# Anderson's bound from overlapping clusters, with boundary terms: 5 electrons in 5 orbitals of the germyl radical with its Ge–H2, Ge–H3 and Ge–H4 bonds stretched to 3.20 Å

The germyl radical (GeH₃, SMILES [GeH3]), with its Ge–H2, Ge–H3 and Ge–H4 bonds stretched from 1.54 to 3.20 Å. We keep 5 electrons in 5 atom-centred combinations of ROHF/def2-SVP orbitals of the doublet, and freeze the other 30. They are 1 = p(Ge), 2 = s(H2), 3 = s(H3), 4 = p′(Ge), 5 = s(H4). Only the Coulomb integrals (pp|qq) are kept, and the mean field of the others is included in h. Off-diagonal elements of h that are smaller than 30 millihartree are dropped.

H = Σ h_pq E_pq + ½ Σ (pq|rs) (E_pq E_rs − δ_qr E_ps), where E_pq = a†_p↑ a_q↑ + a†_p↓ a_q↓. It is defined by these rounded integrals, in units of 10 millihartree, with h_pq = h_qp and (pq|rs) = (qp|rs) = (rs|pq). Any others are zero.
h11 = −110, h22 = −106, h33 = −106, h44 = −110, h55 = −106, h12 = 4, h13 = −3, h34 = −3, h45 = 4
(11|11) = 35, (11|22) = 19, (11|33) = 17, (11|44) = 31, (11|55) = 16, (22|22) = 55, (22|33) = 11, (22|44) = 16, (22|55) = 11, (33|33) = 55, (33|44) = 17, (33|55) = 11, (44|44) = 35, (44|55) = 19, (55|55) = 55

Proved bounds are rounded outwards, and the gaps between them come from the printed numbers. Means, estimates and other approximate numbers below are rounded one at a time, so a list of them can miss its exact total in the last digit, and one that shows as zero may just be small. The bounds and gains that are used to compare choices come from unrounded coefficients, so a proof with rounded ones can differ from them. Choices that are combined are tuned again together, so their gains do not simply add.

The aim is to bound the lowest energy E of 5 electrons from below. If H is a sum of terms H_c on small clusters, and each has the lowest level e_c, then every H_c − e_c is a sum of squares, and E ≥ Σ e_c. Let z1 = E_11 − 1 be the excess of electrons in orbital 1, S1 its spin, T12 = E_12 + E_21 a hop and P12 = (E_12² + E_21²)/2 a pair hop, and so on.

## A trial state

For an upper bound use a Gutzwiller state ψ. Start from the determinant with these molecular orbitals, given as unnormalized combinations of orbitals 1 to 5:
two electrons in each of (−5, 20, −8, 0, −2) and (0, −2, −8, −5, 20)
one up electron in (0, 9, 20, 0, 9)
Expand it in occupations of the original orbitals, and multiply each term by g_p for every doubly occupied p, with g = (0.85, 0.1, 0.15, 0.85, 0.1).
Summing exactly over its determinants gives ⟨z⟩ ≈ (−0.09, 0.06, 0.06, −0.09, 0.06) and E ≤ −376.22.

## Making H short-ranged

Choose a few clusters so that every hop and exchange integral lies in one, preferring those whose couplings are strong and share an orbital: A = {1, 2, 3}, B = {1, 3, 4} and C = {3, 4, 5}. We allow at most four clusters of three orbitals, and stop sooner if an extra one would add little in that respect.
In terms of the z, H has the constant −370, the linear terms −9.5 z1 − 21.5 z2 − 22.5 z3 − 9.5 z4 − 21.5 z5, and the repulsion ½ Σ J_pq z_p z_q, with J_pq = (pp|qq). The repulsion reaches beyond the clusters, so split it into a part that fits inside them and a long-ranged part W(z) that is a sum of squares when the charges add up to zero. The more is kept inside, the less is lost with W. Tuned numerically for clusters that share each term equally, and rounded, the part inside is
4.1 z1² + 22 z2² + 11.4 z3² + 4.1 z4² + 22 z5² + 3 z1 z2 − 12.4 z1 z3 + 4.3 z1 z4 − 8.2 z2 z3 − 12.4 z3 z4 − 8.2 z3 z5 + 3 z4 z5
Exact elimination shows that the rest, W, is nonnegative for charges that add up to zero. So W(z − m) ≥ 0 for m = (−0.1, 0.1, 0, −0.1, 0.1), which is near ⟨z⟩ and has the same sum as z. Dropping that square leaves W(z) − W(z − m), which has at most a constant and terms that are linear in z. Since Σ z = 0, we can also take a tuned chemical potential μ = −15.8 from every linear term and put it in the constant, which matters because the number of electrons in a cluster is not fixed. Then
H ≥ −370.115 + 4.15 z1 − 6.7 z2 − 8.74 z3 + 4.15 z4 − 6.7 z5 + 4.1 z1² + 22 z2² + 11.4 z3² + 4.1 z4² + 22 z5² + 3 z1 z2 − 12.4 z1 z3 + 4.3 z1 z4 − 8.2 z2 z3 − 12.4 z3 z4 − 8.2 z3 z5 + 3 z4 z5 + 4 T12 − 3 T13 − 3 T34 + 4 T45

## Equal shares

Divide each term about equally among the clusters that contain it:
HA = 2.1 z1 − 6.7 z2 − 2.9 z3 + 2 z1² + 22 z2² + 3.8 z3² + 3 z1 z2 + 4 T12 − 6.2 z1 z3 − 1.5 T13 − 8.2 z2 z3
HB = 2.05 z1 − 2.9 z3 + 2.1 z4 + 2.1 z1² + 3.8 z3² + 2 z4² − 6.2 z1 z3 − 1.5 T13 + 4.3 z1 z4 − 6.2 z3 z4 − 1.5 T34
HC = −2.94 z3 + 2.05 z4 − 6.7 z5 + 3.8 z3² + 2.1 z4² + 22 z5² − 6.2 z3 z4 − 1.5 T34 − 8.2 z3 z5 + 3 z4 z5 + 4 T45

| cluster | lowest level, rounded down, with its three best numbers of electrons |
| --- | --- |
| A | −3.27 with 3 (doublet); −2.82 with 4 (singlet); −2.71 with 5 (doublet) |
| B | −1.6 with 2 (singlet); −1.59 with 3 (doublet); −1.5 with 5 (doublet) |
| C | −3.25 with 3 (doublet); −2.84 with 4 (singlet); −2.71 with 5 (doublet) |

So E ≥ −370.115 − 3.27 − 1.6 − 3.25 = −378.235.

## Where the clusters disagree

The bound can be low because we dropped a square, or because the separate ground states of the clusters fail to fit together into one state of all the electrons. To fit, they must at least agree about the orbitals that they share. We compare seven types of operator on those orbitals: charges, squared charges, products of charges, hops, spin couplings, pair hops and hops times charges, by which we mean (z_p + z_q) T_pq. Here are the means in those ground states, for up to three operators of each type, on which they differ most.

| operator | in each cluster | in ψ |
| --- | --- | --- |
| z1 | −0.10 in A, −0.38 in B | −0.09 |
| z3 | 0.01 in A, −0.09 in B, 0.01 in C | 0.06 |
| z4 | −0.53 in B, −0.10 in C | −0.09 |
| z1² | 0.16 in A, 0.45 in B | 0.14 |
| z3² | 0.02 in A, 0.14 in B, 0.02 in C | 0.07 |
| z4² | 0.58 in B, 0.15 in C | 0.14 |
| T13 | 0.30 in A, 0.95 in B | 0.42 |
| S1·S3 | −0.09 in A, −0.37 in B | −0.11 |
| P13 | 0.01 in A, 0.05 in B | 0.02 |
| (z1 + z3) T13 | −0.01 in A, −0.29 in B | 0.01 |
| T34 | 0.85 in B, 0.30 in C | 0.42 |
| S3·S4 | −0.27 in B, −0.09 in C | −0.11 |
| P34 | 0.05 in B, 0.01 in C | 0.02 |
| (z3 + z4) T34 | −0.33 in B, −0.01 in C | 0.01 |

Adding x times an operator to one cluster and taking it from another leaves the sum unchanged. To first order it raises the bound by x times the difference of the means, so it should be added where its mean is larger. But that holds only until another level of a cluster becomes its lowest, which can be almost at once, as tuning μ tends to leave two levels nearly tied. So the means are only a guide. Even operators that aren't in H can be moved.

Here is the bound when some types of operator may be moved in the best way, with μ and the split of the repulsion tuned again each time (computed, not proved). With exactly equal shares it is about −378.18, and all the types together would give about −376.98. To find which of them matter, add them one at a time, best first. Stop at four, or once all the rest would gain less than 1 millihartree or 8% of the remaining gap to the upper bound. Besides rounding, two things can make a proof fall short of these bounds: its tuning favours small coefficients, and leaves W a safety margin.

Alone: charges, −378.15; squared charges, −377.70; products of charges, −378.13; hops, −377.75; spin couplings, −377.92; pair hops, −378.06; hops times charges, −378.17. Take the squared charges.

Adding next: charges, −377.50; products of charges, −377.70; hops, −377.55; spin couplings, −377.39; pair hops, −377.70; hops times charges, −377.64. Take the spin couplings.

Adding next: charges, −377.17; products of charges, −377.39; hops, −377.38; pair hops, −377.38; hops times charges, −377.33. Take the charges.

Adding next: products of charges, −377.12; hops, −377.17; pair hops, −377.08; hops times charges, −377.17. Take the pair hops.

## A second bound

Tuned again for that choice, and rounded, the part inside is
7 z1² + 22 z2² + 15.4 z3² + 7 z4² + 22 z5² + 3 z1 z2 − 5.6 z1 z3 + 10 z1 z4 − 6.6 z2 z3 − 5.6 z3 z4 − 6.6 z3 z5 + 3 z4 z5
Exact elimination shows that the new W is also nonnegative for charges that add up to zero. With the same m, and μ = −17.7,
H ≥ −370 + 7.2 z1 − 4.8 z2 − 5.8 z3 + 7.2 z4 − 4.8 z5 + 7 z1² + 22 z2² + 15.4 z3² + 7 z4² + 22 z5² + 3 z1 z2 − 5.6 z1 z3 + 10 z1 z4 − 6.6 z2 z3 − 5.6 z3 z4 − 6.6 z3 z5 + 3 z4 z5 + 4 T12 − 3 T13 − 3 T34 + 4 T45

Letting the squared charges, spin couplings, charges and pair hops move, and rounding, gives
HA = 1.5 z1 − 4.8 z2 + 0.1 z3 + 1.3 z1² + 22 z2² + 0.4 z3² + 3 z1 z2 + 4 T12 − 2.8 z1 z3 − 1.5 T13 + 0.8 S1·S3 + 4.5 P13 − 6.6 z2 z3
HB = 5.7 z1 − 6 z3 + 5.7 z4 + 5.7 z1² + 14.5 z3² + 5.7 z4² − 2.8 z1 z3 − 1.5 T13 − 0.8 S1·S3 − 4.5 P13 + 10 z1 z4 − 2.8 z3 z4 − 1.5 T34 − 0.8 S3·S4 − 4.5 P34
HC = 0.1 z3 + 1.5 z4 − 4.8 z5 + 0.5 z3² + 1.3 z4² + 22 z5² − 2.8 z3 z4 − 1.5 T34 + 0.8 S3·S4 + 4.5 P34 − 6.6 z3 z5 + 3 z4 z5 + 4 T45

| cluster | lowest level, rounded down, with its three best numbers of electrons |
| --- | --- |
| A | −3.38 with 1 (doublet); −3.36 with 2 (singlet); −3.36 with 4 (singlet) |
| B | −0.42 with 2 (triplet); −0.4 with 3 (quartet); 6.72 with 4 (singlet) |
| C | −3.28 with 1 (doublet); −3.29 with 2 (singlet); −3.35 with 3 (doublet) |

So E ≥ −370 − 3.38 − 0.42 − 3.35 = −377.15.

The lower bound is at most 0.93 below the upper bound. Evaluating each nonnegative part in ψ shows where that slack lies.

| part | slack |
| --- | --- |
| the dropped square W(z − m) | 0.00 |
| cluster A, above its lowest level | 0.19 |
| cluster B, above its lowest level | 0.57 |
| cluster C, above its lowest level | 0.17 |

## Result

So −377.15 ≤ E ≤ −376.22 is proved for this Hamiltonian. The window is 0.93 wide (about 9.3 millihartree). Diagonalizing in floating point gives E ≈ −376.43, which isn't part of the proof.

# The same method for one C=C bond and one Cl–O σ bond of the cation C=C[OH+]Cl

The cation C₂H₄ClO⁺ (SMILES C=C[OH+]Cl, with its heavy atoms numbered from the left). Bond lengths in Å: C1–C2 1.32; O–Cl 1.87. We keep 6 electrons in 6 atom-centred combinations of RHF/cc-pVDZ orbitals, and freeze the other 34. They are 1 = sp(C1→C2), 2 = sp(C2→C1), 3 = sp(O→Cl), 4 = p(Cl→O), 5 = p(C1), 6 = p(C2). Only the Coulomb integrals (pp|qq) and the larger exchange integrals (pq|pq) are kept, and the mean field of the others is included in h. Off-diagonal elements of h that are smaller than 40 millihartree are dropped.

H = Σ h_pq E_pq + ½ Σ (pq|rs) (E_pq E_rs − δ_qr E_ps), where E_pq = a†_p↑ a_q↑ + a†_p↓ a_q↓. It is defined by these rounded integrals, in units of 10 millihartree, with h_pq = h_qp and (pq|rs) = (qp|rs) = (rs|pq). Any others are zero.
h11 = −259, h22 = −282, h33 = −278, h44 = −185, h55 = −227, h66 = −257, h12 = −63, h23 = 5, h34 = −21, h36 = −10, h56 = −15
(11|11) = 84, (11|22) = 56, (11|33) = 24, (11|44) = 16, (11|55) = 62, (11|66) = 42, (22|22) = 86, (22|33) = 31, (22|44) = 19, (22|55) = 41, (22|66) = 64, (33|33) = 91, (33|44) = 37, (33|55) = 21, (33|66) = 33, (44|44) = 57, (44|55) = 15, (44|66) = 20, (55|55) = 61, (55|66) = 34, (66|66) = 63
(15|15) = 8, (26|26) = 8

The aim is to bound the lowest energy E of 6 electrons from below.

## A trial state

For an upper bound use a Gutzwiller state ψ. Start from the determinant with these molecular orbitals, given as unnormalized combinations of orbitals 1 to 6:
two electrons in each of (50, 49, 0, 2, 0, 0), (0, −1, 50, 34, 0, 5) and (0, 0, 3, −11, 50, 41)
Expand it in occupations of the original orbitals, and multiply each term by g_p for every doubly occupied p, with g = (0.85, 0.95, 0.8, 0.6, 0.45, 0.9).
Summing exactly over its determinants gives ⟨z⟩ ≈ (−0.03, 0.03, 0.35, −0.30, −0.11, 0.06) and E ≤ −1149.23.

## Making H short-ranged

Choose a few clusters so that every hop and exchange integral lies in one, preferring those whose couplings are strong and share an orbital: A = {1, 2, 3, 4}, B = {1, 2, 5, 6} and C = {2, 3, 4, 6}. We allow at most three clusters of four orbitals, and stop sooner if an extra one would add little in that respect.
In terms of the z, H has the constant −981, the linear terms −21 z1 − 32 z2 − 86.5 z3 − 49.5 z4 − 27.5 z5 − 36.5 z6, and the repulsion ½ Σ J_pq z_p z_q, with J_pq = (pp|qq) − ½ (pq|pq) for p ≠ q and J_pp = (pp|pp). An exchange integral also contributes (pq|pq)(P_pq − 2 S_p·S_q). The repulsion reaches beyond the clusters, so split it into a part that fits inside them and a long-ranged part W(z) that is a sum of squares when the charges add up to zero. Tuned numerically for clusters that share each term equally, and rounded, the part inside is
−0.1 z1² + 2.4 z2² + 45.2 z3² + 34.4 z4² + 9.5 z5² − 1.1 z6² − 26.6 z1 z2 − 10.4 z1 z3 − 10.8 z1 z4 + 5.4 z1 z5 − 22.1 z1 z6 − 1.8 z2 z3 − 6.2 z2 z4 − 10 z2 z5 − 2.5 z2 z6 + 42.8 z3 z4 + 0.4 z3 z6 − 6.6 z4 z6 − 19.5 z5 z6
Exact elimination shows that the rest, W, is nonnegative for charges that add up to zero. So W(z − m) ≥ 0 for m = (0, 0, 0.3, −0.3, −0.1, 0.1), which is near ⟨z⟩ and has the same sum as z. Dropping that square leaves W(z) − W(z − m), which has at most a constant and terms that are linear in z. Since Σ z = 0, we can also take a tuned chemical potential μ = −29.6 from every linear term and put it in the constant, which matters because the number of electrons in a cluster is not fixed. Then
H ≥ −981.019 + 12.03 z1 + 1.03 z2 − 53.82 z3 − 16.94 z4 + 5.05 z5 − 3.93 z6 − 0.1 z1² + 2.4 z2² + 45.2 z3² + 34.4 z4² + 9.5 z5² − 1.1 z6² − 26.6 z1 z2 − 10.4 z1 z3 − 10.8 z1 z4 + 5.4 z1 z5 − 22.1 z1 z6 − 1.8 z2 z3 − 6.2 z2 z4 − 10 z2 z5 − 2.5 z2 z6 + 42.8 z3 z4 + 0.4 z3 z6 − 6.6 z4 z6 − 19.5 z5 z6 − 63 T12 − 16 S1·S5 + 8 P15 + 5 T23 − 16 S2·S6 + 8 P26 − 21 T34 − 10 T36 − 15 T56

## Equal shares

Divide each term about equally among the clusters that contain it:
HA = 6 z1 + 0.3 z2 − 26.9 z3 − 8.5 z4 − 0.1 z1² + 0.8 z2² + 22.6 z3² + 17.2 z4² − 13.3 z1 z2 − 31.5 T12 − 10.4 z1 z3 − 10.8 z1 z4 − 0.9 z2 z3 + 2.5 T23 − 3.1 z2 z4 + 21.4 z3 z4 − 10.5 T34
HB = 6.03 z1 + 0.3 z2 + 5.05 z5 − 2 z6 + 0.8 z2² + 9.5 z5² − 0.6 z6² − 13.3 z1 z2 − 31.5 T12 + 5.4 z1 z5 − 16 S1·S5 + 8 P15 − 22.1 z1 z6 − 10 z2 z5 − 1.3 z2 z6 − 8 S2·S6 + 4 P26 − 19.5 z5 z6 − 15 T56
HC = 0.43 z2 − 26.92 z3 − 8.44 z4 − 1.93 z6 + 0.8 z2² + 22.6 z3² + 17.2 z4² − 0.5 z6² − 0.9 z2 z3 + 2.5 T23 − 3.1 z2 z4 − 1.2 z2 z6 − 8 S2·S6 + 4 P26 + 21.4 z3 z4 − 10.5 T34 + 0.4 z3 z6 − 10 T36 − 6.6 z4 z6

| cluster | lowest level, rounded down, with its three best numbers of electrons |
| --- | --- |
| A | −52.21 with 3 (doublet); −73.71 with 4 (singlet); −66.79 with 5 (doublet) |
| B | −71.03 with 2 (singlet); −71.02 with 3 (doublet); −77.9 with 4 (singlet) |
| C | −24.78 with 2 (singlet); −24.75 with 4 (singlet); −24.65 with 5 (doublet) |

So E ≥ −981.019 − 73.71 − 77.9 − 24.78 = −1157.409.

## Where the clusters disagree

The bound can be low because we dropped a square, or because the separate ground states of the clusters fail to fit together into one state of all the electrons. Here are the means in those ground states, for up to three operators of each type, on which they differ most.

| operator | in each cluster | in ψ |
| --- | --- | --- |
| z2 | 0.06 in A, 0.04 in B, −0.99 in C | 0.03 |
| z4 | −0.37 in A, −0.64 in C | −0.30 |
| z6 | 0.07 in B, −0.92 in C | 0.06 |
| z2² | 0.45 in A, 0.46 in B, 0.99 in C | 0.45 |
| z4² | 0.45 in A, 0.67 in C | 0.42 |
| z6² | 0.34 in B, 0.92 in C | 0.32 |
| z2 z3 | 0.02 in A, −0.56 in C | 0.01 |
| T23 | −0.09 in A, −0.19 in C | −0.06 |
| (z2 + z3) T23 | −0.03 in A, 0.04 in C | −0.02 |
| z2 z4 | −0.02 in A, 0.64 in C | −0.01 |
| T24 | 0.04 in A, −0.09 in C | 0.03 |
| (z2 + z4) T24 | −0.01 in A, 0.08 in C | −0.01 |
| z2 z6 | −0.09 in B, 0.91 in C | 0.00 |
| S2·S6 | 0.03 in B, 0.00 in C | 0.00 |
| P26 | −0.04 in B, 0.00 in C | 0.00 |
| T34 | 1.77 in A, 1.46 in C | 1.73 |
| S3·S4 | −0.41 in A, −0.24 in C | −0.40 |
| P34 | 0.26 in A, 0.18 in C | 0.26 |
| (z3 + z4) T34 | 0.00 in A, −0.06 in C | 0.04 |

Here is the bound when some types of operator may be moved in the best way, with μ and the split of the repulsion tuned again each time (computed, not proved). With exactly equal shares it is about −1157.17, and all the types together would give about −1151.53.

Alone: charges, −1155.75; squared charges, −1155.94; products of charges, −1156.45; hops, −1156.01; spin couplings, −1156.37; pair hops, −1156.63; hops times charges, −1156.42. Take the charges.

Adding next: squared charges, −1155.23; products of charges, −1155.53; hops, −1155.02; spin couplings, −1154.51; pair hops, −1155.04; hops times charges, −1155.68. Take the spin couplings.

Adding next: squared charges, −1153.63; products of charges, −1153.42; hops, −1153.18; pair hops, −1152.72; hops times charges, −1154.38. Take the pair hops.

Adding next: squared charges, −1152.25; products of charges, −1152.25; hops, −1152.55; hops times charges, −1152.56. Take the products of charges.

## A second bound

Tuned again for that choice, and rounded, the part inside is
7.7 z1² + 0.5 z2² + 40.5 z3² + 29.5 z4² + 14.4 z5² + 2.7 z6² − 20.7 z1 z2 − 13 z1 z3 − 14.9 z1 z4 + 10.1 z1 z5 − 18.5 z1 z6 − 14 z2 z3 − 20 z2 z4 − 14.9 z2 z5 − 8.6 z2 z6 + 33.1 z3 z4 − 0.7 z3 z6 − 7.7 z4 z6 − 10.8 z5 z6
Exact elimination shows that the new W is also nonnegative for charges that add up to zero. With the same m, and μ = −40.7,
H ≥ −981.01 + 22.79 z1 + 11.77 z2 − 42.7 z3 − 5.76 z4 + 16.26 z5 + 7.28 z6 + 7.7 z1² + 0.5 z2² + 40.5 z3² + 29.5 z4² + 14.4 z5² + 2.7 z6² − 20.7 z1 z2 − 13 z1 z3 − 14.9 z1 z4 + 10.1 z1 z5 − 18.5 z1 z6 − 14 z2 z3 − 20 z2 z4 − 14.9 z2 z5 − 8.6 z2 z6 + 33.1 z3 z4 − 0.7 z3 z6 − 7.7 z4 z6 − 10.8 z5 z6 − 63 T12 − 16 S1·S5 + 8 P15 + 5 T23 − 16 S2·S6 + 8 P26 − 21 T34 − 10 T36 − 15 T56

Letting the charges, spin couplings, pair hops and products of charges move, and rounding, gives
HA = 6.6 z1 + 5.8 z2 − 18.2 z3 − 0.7 z4 + 3.9 z1² + 0.2 z2² + 20.3 z3² + 14.8 z4² + 3.7 z1 z2 − 31.5 T12 − 26.1 S1·S2 + 33 P12 − 13 z1 z3 − 14.9 z1 z4 − 12.9 z2 z3 + 2.5 T23 − 16.6 z2 z4 + 0.2 S2·S4 − 0.3 P24 + 4.8 z3 z4 − 10.5 T34 − 16.8 S3·S4 + 0.7 P34
HB = 16.19 z1 + 6.7 z2 + 16.26 z5 + 9.7 z6 + 3.8 z1² + 0.2 z2² + 14.4 z5² + 1.4 z6² − 24.4 z1 z2 − 31.5 T12 + 26.1 S1·S2 − 33 P12 + 10.1 z1 z5 − 16 S1·S5 + 8 P15 − 18.5 z1 z6 − 14.9 z2 z5 − 9.6 z2 z6 − 16 S2·S6 + 8 P26 − 10.8 z5 z6 − 15 T56
HC = −0.73 z2 − 24.5 z3 − 5.06 z4 − 2.42 z6 + 0.1 z2² + 20.2 z3² + 14.7 z4² + 1.3 z6² − 1.1 z2 z3 + 2.5 T23 − 3.4 z2 z4 − 0.2 S2·S4 + 0.3 P24 + z2 z6 + 28.3 z3 z4 − 10.5 T34 + 16.8 S3·S4 − 0.7 P34 − 0.7 z3 z6 − 10 T36 − 7.7 z4 z6

| cluster | lowest level, rounded down, with its three best numbers of electrons |
| --- | --- |
| A | −41.35 with 3 (doublet); −41.41 with 4 (triplet); −41.33 with 5 (doublet) |
| B | −97.15 with 0 (singlet); −97.15 with 3 (doublet); −97.18 with 4 (singlet) |
| C | −32.83 with 3 (doublet); −32.93 with 4 (singlet); −32.83 with 5 (doublet) |

So E ≥ −981.01 − 41.41 − 97.18 − 32.93 = −1152.53.

The lower bound is at most 3.30 below the upper bound.

| part | slack |
| --- | --- |
| the dropped square W(z − m) | 0.11 |
| cluster A, above its lowest level | 0.32 |
| cluster B, above its lowest level | 1.92 |
| cluster C, above its lowest level | 0.95 |

## Result

So −1152.53 ≤ E ≤ −1149.23 is proved for this Hamiltonian. The window is 3.30 wide (about 33 millihartree). Diagonalizing in floating point gives E ≈ −1150.86, which isn't part of the proof.

# The same method for two C–F σ bonds and four lone pairs of difluorocarbene with its F1–C and C–F3 bonds stretched to 2.60 Å

Difluorocarbene (CF₂, SMILES F[C]F, with its heavy atoms numbered from the left), with its F1–C and C–F3 bonds stretched from 1.30 to 2.60 Å. It lies in the yz plane. We keep 12 electrons in 8 atom-centred combinations of RHF/def2-SVP orbitals, and freeze the other 12. They are 1 = px(F1), 2 = p(F1), 3 = px(F3), 4 = p(F3), 5 = p(F1→C), 6 = p(C→F1), 7 = p(C→F3), 8 = p(F3→C). Only the Coulomb integrals (pp|qq) and the larger exchange integrals (pq|pq) are kept, and the mean field of the others is included in h. Off-diagonal elements of h that are smaller than 40 millihartree are dropped.

H = Σ h_pq E_pq + ½ Σ (pq|rs) (E_pq E_rs − δ_qr E_ps), where E_pq = a†_p↑ a_q↑ + a†_p↓ a_q↓. It is defined by these rounded integrals, in units of 5 millihartree, with h_pq = h_qp and (pq|rs) = (qp|rs) = (rs|pq). Any others are zero.
h11 = −1021, h22 = −1022, h33 = −1021, h44 = −1022, h55 = −1015, h66 = −608, h77 = −608, h88 = −1015, h56 = −9, h78 = −9
(11|11) = 181, (11|22) = 163, (11|33) = 25, (11|44) = 25, (11|55) = 160, (11|66) = 44, (11|77) = 39, (11|88) = 26, (22|22) = 181, (22|33) = 25, (22|44) = 26, (22|55) = 160, (22|66) = 44, (22|77) = 39, (22|88) = 26, (33|33) = 181, (33|44) = 163, (33|55) = 26, (33|66) = 39, (33|77) = 44, (33|88) = 160, (44|44) = 181, (44|55) = 26, (44|66) = 39, (44|77) = 44, (44|88) = 160, (55|55) = 175, (55|66) = 47, (55|77) = 41, (55|88) = 27, (66|66) = 120, (66|77) = 107, (66|88) = 41, (77|77) = 120, (77|88) = 47, (88|88) = 175
(12|12) = 9, (15|15) = 9, (25|25) = 9, (34|34) = 9, (38|38) = 9, (48|48) = 9, (67|67) = 6

The aim is to bound the lowest energy E of 12 electrons from below.

## A trial state

For an upper bound use a Gutzwiller state ψ. Start from the determinant with these molecular orbitals, given as unnormalized combinations of orbitals 1 to 8:
two electrons in each of (1, 0, 0, 0, 0, 0, 0, 0), (0, 1, 0, 0, 0, 0, 0, 0), (0, 0, 1, 0, 0, 0, 0, 0), (0, 0, 0, 1, 0, 0, 0, 0), (0, 0, 0, 0, 5, 3, 0, 0) and (0, 0, 0, 0, 0, 0, 3, 5)
Expand it in occupations of the original orbitals, and multiply each term by g_p for every doubly occupied p, with g = (1, 1, 1, 1, 0.2, 0.2, 0.2, 0.2).
Summing exactly over its determinants gives ⟨z⟩ ≈ (1.00, 1.00, 1.00, 1.00, 0.05, −0.05, −0.05, 0.05) and E ≤ −6608.07.

## Making H short-ranged

Choose a few clusters so that every hop and exchange integral lies in one, preferring those whose couplings are strong and share an orbital: A = {1, 2, 5}, B = {1, 5, 6}, C = {2, 5, 6}, D = {3, 4, 8}, F = {3, 7, 8} and G = {5, 6, 7}. We allow at most six clusters of three orbitals, and stop sooner if an extra one would add little in that respect.
In terms of the z, H has the constant −5549, the linear terms −457.5 z1 − 457.5 z2 − 457.5 z3 − 457.5 z4 − 449.5 z5 − 190 z6 − 190 z7 − 449.5 z8, and the repulsion ½ Σ J_pq z_p z_q, with J_pq = (pp|qq) − ½ (pq|pq) for p ≠ q and J_pp = (pp|pp). An exchange integral also contributes (pq|pq)(P_pq − 2 S_p·S_q). The repulsion reaches beyond the clusters, so split it into a part that fits inside them and a long-ranged part W(z) that is a sum of squares when the charges add up to zero. Tuned numerically for clusters that share each term equally, and rounded, the part inside is
5.5 z1² + 6.2 z2² + 6.4 z3² + 1.6 z4² + 19.8 z5² + 8.6 z6² + 15 z7² + 20.4 z8² + 7.7 z1 z2 + 11 z1 z5 − 11.7 z1 z6 + 11.2 z2 z5 − 11.9 z2 z6 + 6.8 z3 z4 − 16.4 z3 z7 + 8 z3 z8 + 12.3 z4 z8 − 23.2 z5 z6 − 11.9 z5 z7 + 13.4 z6 z7 − 9.1 z7 z8
Exact elimination shows that the rest, W, is nonnegative for charges that add up to zero. So W(z − m) ≥ 0 for m = (1, 1, 1, 1, 0, 0, 0, 0), which is near ⟨z⟩ and has the same sum as z. Dropping that square leaves W(z) − W(z − m), which has at most a constant and terms that are linear in z. Since Σ z = 4, we can also take a tuned chemical potential μ = −53.7 from every linear term and put it in the constant, which matters because the number of electrons in a cluster is not fixed. Then
H ≥ −6509.6 − 33 z1 − 33.4 z2 − 33.9 z3 − 23.3 z4 − 55 z5 + 53.3 z6 + 46.1 z7 − 53.1 z8 + 5.5 z1² + 6.2 z2² + 6.4 z3² + 1.6 z4² + 19.8 z5² + 8.6 z6² + 15 z7² + 20.4 z8² + 7.7 z1 z2 + 11 z1 z5 − 11.7 z1 z6 + 11.2 z2 z5 − 11.9 z2 z6 + 6.8 z3 z4 − 16.4 z3 z7 + 8 z3 z8 + 12.3 z4 z8 − 23.2 z5 z6 − 11.9 z5 z7 + 13.4 z6 z7 − 9.1 z7 z8 − 18 S1·S2 + 9 P12 − 18 S1·S5 + 9 P15 − 18 S2·S5 + 9 P25 − 18 S3·S4 + 9 P34 − 18 S3·S8 + 9 P38 − 18 S4·S8 + 9 P48 − 9 T56 − 12 S6·S7 + 6 P67 − 9 T78

## Equal shares

Divide each term about equally among the clusters that contain it:
HA = −16.5 z1 − 16.7 z2 − 13.8 z5 + 2.8 z1² + 3.1 z2² + 5 z5² + 7.7 z1 z2 − 18 S1·S2 + 9 P12 + 5.5 z1 z5 − 9 S1·S5 + 4.5 P15 + 5.6 z2 z5 − 9 S2·S5 + 4.5 P25
HB = −16.5 z1 − 13.8 z5 + 17.8 z6 + 2.7 z1² + 5 z5² + 2.9 z6² + 5.5 z1 z5 − 9 S1·S5 + 4.5 P15 − 11.7 z1 z6 − 7.7 z5 z6 − 3 T56
HC = −16.7 z2 − 13.8 z5 + 17.8 z6 + 3.1 z2² + 5 z5² + 2.9 z6² + 5.6 z2 z5 − 9 S2·S5 + 4.5 P25 − 11.9 z2 z6 − 7.7 z5 z6 − 3 T56
HD = −16.9 z3 − 23.3 z4 − 26.6 z8 + 3.2 z3² + 1.6 z4² + 10.2 z8² + 6.8 z3 z4 − 18 S3·S4 + 9 P34 + 4 z3 z8 − 9 S3·S8 + 4.5 P38 + 12.3 z4 z8 − 18 S4·S8 + 9 P48
HF = −17 z3 + 23.1 z7 − 26.5 z8 + 3.2 z3² + 7.5 z7² + 10.2 z8² − 16.4 z3 z7 + 4 z3 z8 − 9 S3·S8 + 4.5 P38 − 9.1 z7 z8 − 9 T78
HG = −13.6 z5 + 17.7 z6 + 23 z7 + 4.8 z5² + 2.8 z6² + 7.5 z7² − 7.8 z5 z6 − 3 T56 − 11.9 z5 z7 + 13.4 z6 z7 − 12 S6·S7 + 6 P67

| cluster | lowest level, rounded down, with its three best numbers of electrons |
| --- | --- |
| A | −19.61 with 4 (singlet); −19.6 with 5 (doublet); −17.3 with 6 (singlet) |
| B | −17.71 with 2 (singlet); −17.8 with 4 (singlet); −17.8 with 5 (doublet) |
| C | −17.41 with 2 (singlet); −17.49 with 4 (singlet); −17.51 with 5 (doublet) |
| D | −28.67 with 4 (singlet); −28.6 with 5 (doublet); −28.7 with 6 (singlet) |
| F | −28.84 with 3 (doublet); −28.88 with 4 (singlet); −28.87 with 5 (doublet) |
| G | −18.3 with 0 (singlet); −18 with 1 (doublet); −18.18 with 4 (singlet) |

So E ≥ −6509.6 − 19.61 − 17.8 − 17.51 − 28.7 − 28.88 − 18.3 = −6640.4.

## Where the clusters disagree

The bound can be low because we dropped a square, or because the separate ground states of the clusters fail to fit together into one state of all the electrons. Here are the means in those ground states, for up to three operators of each type, on which they differ most.

| operator | in each cluster | in ψ |
| --- | --- | --- |
| z1 | −0.02 in A, 1.00 in B | 1.00 |
| z5 | 1.00 in A, 0.39 in B, 0.95 in C, −1.00 in G | 0.05 |
| z6 | −0.39 in B, 0.05 in C, −1.00 in G | −0.05 |
| z5² | 1.00 in A, 0.41 in B, 0.95 in C, 1.00 in G | 0.06 |
| z6² | 0.41 in B, 0.05 in C, 1.00 in G | 0.06 |
| z7² | 0.51 in F, 1.00 in G | 0.06 |
| z2 z5 | 0.02 in A, 0.95 in C | 0.05 |
| z3 z8 | 1.00 in D, 0.48 in F | 0.05 |
| z5 z6 | −0.41 in B, 0.00 in C, 1.00 in G | −0.06 |
| T56 | 1.58 in B, 0.45 in C, 0.00 in G | 0.85 |
| S5·S6 | −0.45 in B, 0.00 in C, 0.00 in G | −0.71 |
| P56 | 0.12 in B, 0.00 in C, 0.00 in G | 0.04 |
| (z5 + z6) T56 | 0.00 in B, 0.45 in C, 0.00 in G | 0.00 |

Here is the bound when some types of operator may be moved in the best way, with μ and the split of the repulsion tuned again each time (computed, not proved). With exactly equal shares it is about −6639.95, and all the types together would give about −6612.92.

Alone: charges, −6616.45; squared charges, −6628.33; products of charges, −6634.62; hops, −6639.74; spin couplings, −6639.79; pair hops, −6639.67; hops times charges, −6639.54. Take the charges.

Adding next: squared charges, −6614.26; products of charges, −6616.16; hops, −6616.40; spin couplings, −6615.66; pair hops, −6616.42; hops times charges, −6616.38. Take the squared charges.

Adding next: products of charges, −6613.82; hops, −6613.06; spin couplings, −6613.91; pair hops, −6614.05; hops times charges, −6614.20. Take the hops.

## A second bound

Tuned again for that choice, and rounded, the part inside is
69.3 z1² + 69.2 z2² + 49.5 z3² + 76.4 z4² + 69.5 z5² + 31.9 z6² + 28.7 z7² + 66.7 z8² + 117 z1 z2 + 118.4 z1 z5 + 1.4 z1 z6 + 118.2 z2 z5 + 0.7 z2 z6 + 119.9 z3 z4 − 10.2 z3 z7 + 103.6 z3 z8 + 122.1 z4 z8 + 2.7 z5 z6 − 1.1 z5 z7 + 47.6 z6 z7 − 2.8 z7 z8
Exact elimination shows that the new W is also nonnegative for charges that add up to zero. With the same m, and μ = −21.3,
H ≥ −5912.9 − 302.3 z1 − 301.1 z2 − 265.6 z3 − 318.4 z4 − 301.8 z5 − 4.8 z6 + 7.5 z7 − 290.9 z8 + 69.3 z1² + 69.2 z2² + 49.5 z3² + 76.4 z4² + 69.5 z5² + 31.9 z6² + 28.7 z7² + 66.7 z8² + 117 z1 z2 + 118.4 z1 z5 + 1.4 z1 z6 + 118.2 z2 z5 + 0.7 z2 z6 + 119.9 z3 z4 − 10.2 z3 z7 + 103.6 z3 z8 + 122.1 z4 z8 + 2.7 z5 z6 − 1.1 z5 z7 + 47.6 z6 z7 − 2.8 z7 z8 − 18 S1·S2 + 9 P12 − 18 S1·S5 + 9 P15 − 18 S2·S5 + 9 P25 − 18 S3·S4 + 9 P34 − 18 S3·S8 + 9 P38 − 18 S4·S8 + 9 P48 − 9 T56 − 12 S6·S7 + 6 P67 − 9 T78

Letting the charges, squared charges and hops move, and rounding, gives
HA = −210.3 z1 − 210.1 z2 − 118.6 z5 + 34.1 z1² + 34 z2² + 0.3 z5² + 117 z1 z2 − 18 S1·S2 + 9 P12 + 59.2 z1 z5 − 9 S1·S5 + 4.5 P15 + 59.1 z2 z5 − 9 S2·S5 + 4.5 P25
HB = −92 z1 − 62.9 z5 − 1.4 z6 + 35.2 z1² + 6.6 z5² − 0.2 z6² + 59.2 z1 z5 − 9 S1·S5 + 4.5 P15 + 1.4 z1 z6 + 0.9 z5 z6 − 0.4 T56
HC = −91 z2 − 64 z5 − 0.9 z6 + 35.2 z2² + 8 z5² + 59.1 z2 z5 − 9 S2·S5 + 4.5 P25 + 0.7 z2 z6 + 0.9 z5 z6 − 0.5 T56
HD = −196.4 z3 − 318.4 z4 − 174.3 z8 + 24.7 z3² + 76.4 z4² + 0.4 z8² + 119.9 z3 z4 − 18 S3·S4 + 9 P34 + 51.8 z3 z8 − 9 S3·S8 + 4.5 P38 + 122.1 z4 z8 − 18 S4·S8 + 9 P48
HF = −69.2 z3 + 3.8 z7 − 116.6 z8 + 24.8 z3² + 8.4 z7² + 66.3 z8² − 10.2 z3 z7 + 51.8 z3 z8 − 9 S3·S8 + 4.5 P38 − 2.8 z7 z8 − 9 T78
HG = −56.3 z5 − 2.5 z6 + 3.7 z7 + 54.6 z5² + 32.1 z6² + 20.3 z7² + 0.9 z5 z6 − 8.1 T56 − 1.1 z5 z7 + 47.6 z6 z7 − 12 S6·S7 + 6 P67

| cluster | lowest level, rounded down, with its three best numbers of electrons |
| --- | --- |
| A | −235.23 with 4 (singlet); −235.3 with 5 (doublet); −235.3 with 6 (singlet) |
| B | −57.02 with 3 (doublet); −57 with 4 (singlet); −57.06 with 5 (doublet) |
| C | −56.01 with 3 (doublet); −56.04 with 4 (singlet); −56.08 with 5 (doublet) |
| D | −293.86 with 4 (singlet); −293.8 with 5 (doublet); −293.8 with 6 (singlet) |
| F | −46.47 with 3 (doublet); −51.68 with 4 (singlet); −51.66 with 5 (doublet) |
| G | 13.62 with 2 (singlet); −6.48 with 3 (doublet); −6.52 with 4 (triplet) |

So E ≥ −5912.9 − 235.3 − 57.06 − 56.08 − 293.86 − 51.68 − 6.52 = −6613.4.

The lower bound is at most 5.33 below the upper bound.

| part | slack |
| --- | --- |
| the dropped square W(z − m) | 0.24 |
| cluster A, above its lowest level | 0.00 |
| cluster B, above its lowest level | 0.08 |
| cluster C, above its lowest level | 0.06 |
| cluster D, above its lowest level | 0.07 |
| cluster F, above its lowest level | 1.52 |
| cluster G, above its lowest level | 3.36 |

## Result

So −6613.40 ≤ E ≤ −6608.07 is proved for this Hamiltonian. The window is 5.33 wide (about 27 millihartree). Diagonalizing in floating point gives E ≈ −6609.74, which isn't part of the proof.